Young-diagram inequalities for the SU(3) chain of corner-sharing pentagons

For each n ∈ ℤ, the sites aₙ, bₙ, cₙ and dₙ have three states (colours), P swaps two sites, and

H = Σₙ [P(aₙ, bₙ) + P(bₙ, dₙ) + P(dₙ, aₙ₊₁) + P(aₙ, cₙ) + P(cₙ, aₙ₊₁)].

Bound the ground-state energy per cell, e, in exact rationals.

Bounds and percentage ranges are rounded outwards (lower ends down, upper ends up), but values after ≈ are rounded to the nearest. The gap and percentages come from the printed bounds.

Averaged over n, let x = ⟨P(aₙ, bₙ) + P(dₙ, aₙ₊₁)⟩/2, y = ⟨P(bₙ, dₙ)⟩ and z = ⟨P(aₙ, cₙ) + P(cₙ, aₙ₊₁)⟩/2, so that e = 2x + y + 2z. A block here is two groups of sites, with one coupling inside each and one between them. The sum P(A) of all swaps in a group equals Σ(column − row) over the boxes of its Young diagram, which has at most three rows and is written by row lengths. The swaps across are P(A; B) = P(A ∪ B) − P(A) − P(B), and α⊗β → γ gives the diagrams of A, B and A ∪ B. A block's lowest level, averaged over its images under the lattice's symmetries, is a linear inequality on the means, and a linear program combines these.

Single bonds give x ≥ −1, y ≥ −1 and z ≥ −1, so e ≥ −2 − 1 − 2 = −5. Such blocks of three gain nothing in x, y and z alone.

Blocks of four sites:
- P(c₁, d₁, b₂; a₂) is least for [21]⊗[1] → [211], at −2 − 0 = −2, so 2x + z ≥ −2 (the last optimum had −3).
- P(c₁, d₁, c₂; a₂) is least for [21]⊗[1] → [211], at −2 − 0 = −2, so x + 2z ≥ −2 (was −3).
Then e = (2/3)(2x + z) + (2/3)(x + 2z) + y ≥ −4/3 − 4/3 − 1 = −11/3 ≈ −3.6667. An optimal point is x = −2/3, y = −1, z = −2/3.

Blocks of five sites:
- P(c₁, d₁, b₂, c₂; a₂) is least for [22]⊗[1] → [221], at −2 − 0 = −2, tied with [31]⊗[1] → [311], so x + z ≥ −1 (was −4/3).
Then e = 2(x + z) + y ≥ −2 − 1 = −3. An optimal point is x = −1, y = −1, z = 0. Such blocks of six gain nothing in x, y and z alone.

All two-group blocks of up to six among seven consecutive sites (ordered a₁, b₁, c₁, d₁, a₂, …), with 15 unknowns, stay at −3.

From above, take products of antisymmetrized blocks. A swap is −1 inside one, and between blocks its mean is the chance of equal colours. Periods of 1, 2 and 3 cells were searched.
- Single sites, repeated every cell: give colour 1 to a₁, colour 2 to b₁, c₁ and colour 3 to d₁. Then x = 0, y = 0 and z = 0, so e ≤ 0.
- Pairs, repeated every two cells: antisymmetrize a₁c₁ in colours {1, 2}, b₁d₁ in colours {1, 3}, a₂c₂ in colours {2, 3} and b₂d₂ in colours {1, 3}. Then x = 1/4, y = −1 and z = (−2×1 + 2×1/4)/4 = −3/8, so e ≤ −5/4 = −1.25.
- Up to three sites, repeated every two cells: antisymmetrize a₁b₁c₁ in a singlet, d₁a₂c₂ in a singlet and b₂d₂ in colours {1, 2}. Then x = (−2×1 + 2×1/3)/4 = −1/3, y = (1/3 − 1)/2 = −1/3 and z = (−2×1 + 2×1/3)/4 = −1/3, so e ≤ −5/3 ≈ −1.6667.

Numerically, weighted clusters of 9 sites certify e ≥ −2.747 (0.3 s for the best cluster tried), and a matrix-product state of bond dimension 32 certifies e ≤ −2.606 (2 s). The gap between the rational bounds −3 and −5/3 is 1.333, about 31% of the best upper bound's depth below the infinite-temperature energy of 5/3. By the numerical bounds, the rational lower bound's own error is 18 to 30% of that gap.

The matrix-product state has x = −0.3817, y = −0.8596 and z = −0.4916 (uncertified). Its excess over −3, which includes its own error, is the sum of each inequality's slack times its multiplier:

inequality | slack | multiplier | product
x + z ≥ −1 | 0.1267 | 2 | 0.2534
y ≥ −1 | 0.1404 | 1 | 0.1404

These products, from the rounded means, add up to 0.3938.

With coupling J on the z bonds, e = 2x + y + 2Jz. The inequalities above give:

J | optimal x, y, z | e ≥
0 to 1 | −1, −1, 0 | −3
1 to 4 | 0, −1, −1 | −1 − 2J